Bounds on the width of the lowest band of a planar rotor in the potential 5 cos φ + 5 cos 2φ − 15 cos 6φ

A planar rotor has H = (n − g)² + V in units of its rotational constant, with V = 5 cos φ + 5 cos 2φ − 15 cos 6φ and n = −i d/dφ on functions of period 2π. A flux of g quanta threads its ring. Bound the width of the lowest band, Δ, which is the ground energy at g = ½ minus that at g = 0.

Bounds, including derived ones, are rounded outwards (lower ones down, upper ones up). The relative width of Δ's interval comes from the printed numbers.

Gauging g away makes ψ periodic at g = 0 and antiperiodic at g = ½. Let E₀ be the lowest periodic level, and E₊ and E₋ the lowest even and odd antiperiodic ones, so that Δ = min(E₊, E₋) − E₀. In z = cos φ, V = −480z⁶ + 720z⁴ − 260z² + 5z + 10. Each of these states has the sign of a known function G, so μₜ = ∫zᵗ Gψ dφ are moments of a positive measure (Handy and Bessis). Write (H − E)Gh = GR, with primes for d/dz. Then ∫GRψ = 0 for h = zᵗ is their recursion, and their Hankel minors are nonnegative.
For E₀, with G = 1 and μ₀ = 1:
  R = (z² − 1)h″ + zh′ + (−480z⁶ + 720z⁴ − 260z² + 5z + 10 − E)h
  −480μₜ₊₆ + 720μₜ₊₄ − 260μₜ₊₂ + 5μₜ₊₁ + [(t² + 10) − E]μₜ − t(t − 1)μₜ₋₂ = 0
  μ₆ = (10 − E + 5μ₁ − 260μ₂ + 720μ₄)/480
  μ₇ = (11μ₁ − Eμ₁ + 5μ₂ − 260μ₃ + 720μ₅)/480
  μ₈ = (26 − 3E + 15μ₁ − 752μ₂ − 2Eμ₂ + 10μ₃ + 1640μ₄)/960
  μ₄μ₆ − μ₅² = (10μ₄ − Eμ₄ + 5μ₁μ₄ − 260μ₂μ₄ + 720μ₄² − 480μ₅²)/480 ≥ 0
For E₊, with G = cos(φ/2) and μ₀ = 1:
  R = (z² − 1)h″ + (2z − 1)h′ + (−480z⁶ + 720z⁴ − 260z² + 5z + 10.25 − E)h
  −480μₜ₊₆ + 720μₜ₊₄ − 260μₜ₊₂ + 5μₜ₊₁ + [0.25(4t² + 4t + 41) − E]μₜ − tμₜ₋₁ − t(t − 1)μₜ₋₂ = 0
  μ₆ = (41 − 4E + 20μ₁ − 1040μ₂ + 2880μ₄)/1920
  μ₇ = (−4 + 49μ₁ − 4Eμ₁ + 20μ₂ − 1040μ₃ + 2880μ₅)/1920
  μ₈ = (107 − 12E + 44μ₁ − 2990μ₂ − 8Eμ₂ + 40μ₃ + 6560μ₄)/3840
  μ₄μ₆ − μ₅² = (41μ₄ − 4Eμ₄ + 20μ₁μ₄ − 1040μ₂μ₄ + 2880μ₄² − 1920μ₅²)/1920 ≥ 0
For E₋, with G = sin(φ/2) and μ₀ = 1:
  R = (z² − 1)h″ + (2z + 1)h′ + (−480z⁶ + 720z⁴ − 260z² + 5z + 10.25 − E)h
  −480μₜ₊₆ + 720μₜ₊₄ − 260μₜ₊₂ + 5μₜ₊₁ + [0.25(4t² + 4t + 41) − E]μₜ + tμₜ₋₁ − t(t − 1)μₜ₋₂ = 0
  μ₆ = (41 − 4E + 20μ₁ − 1040μ₂ + 2880μ₄)/1920
  μ₇ = (4 + 49μ₁ − 4Eμ₁ + 20μ₂ − 1040μ₃ + 2880μ₅)/1920
  μ₈ = (107 − 12E + 76μ₁ − 2990μ₂ − 8Eμ₂ + 40μ₃ + 6560μ₄)/3840
  μ₄μ₆ − μ₅² = (41μ₄ − 4Eμ₄ + 20μ₁μ₄ − 1040μ₂μ₄ + 2880μ₄² − 1920μ₅²)/1920 ≥ 0

An h with R > 0 contradicts this, and so excludes E. The table has the best bounds found as more moments are used, each with an exactly checked h. Diagonalization guides the search for E.

moments up to | E₀ | E₊ | E₋ | Δ | seconds
z⁶ | [−20.1, 22.0] | [−19.9, 22.4] | [−19.8, 22.4] | ≤ 42.5 | 0.2
z⁸ | [−19.1, 13.7] | [−18.0, 14.9] | [−18.7, 12.0] | ≤ 31.1 | 0.1
z¹⁰ | [−17.9, 11.9] | [−15.9, 11.3] | [−16.7, 11.9] | ≤ 29.2 | 0.2
z¹² | [−10.1, 5.8] | [−9.9, 5.9] | [−10.0, −0.3] | ≤ 9.8 | 0.2
z¹⁶ | [−8.7, −4.1] | [−7.5, −5.1] | [−8.4, −4.1] | ≤ 3.6 | 0.3
z²⁰ | [−6.70, −6.18] | [−6.44, −6.08] | [−6.62, −6.29] | ≤ 0.41 | 0.4
z²⁴ | [−6.469, −6.434] | [−6.304, −6.258] | [−6.466, −6.436] | ≤ 0.033 | 0.5
z²⁸ | [−6.4543, −6.4488] | [−6.2813, −6.2793] | [−6.4534, −6.4489] | ≤ 0.0054 | 0.8
z³² | [−6.45169, −6.45144] | [−6.28039, −6.28025] | [−6.45124, −6.45112] | [0.00020, 0.00057] | 1
z⁴⁰ | [−6.45156543, −6.45156481] | [−6.28032345, −6.28032326] | [−6.45118125, −6.45118078] | [0.00038356, 0.00038465] | 2

The last interval for Δ has a width of 0.0028 times its midpoint. At g = ½ the ground state is odd about φ = 0 in this gauge, and the first excitation energy lies in [0.17085733, 0.17085799].

The same method gives Δ as the moment of inertia is scaled, with V and the unit of energy kept. The factors 2 and 3 were not tried, as diagonalization gives too small a Δ there.

factor | Δ
0.5 | [0.0170179, 0.0170270]
1 | [0.00038356, 0.00038465]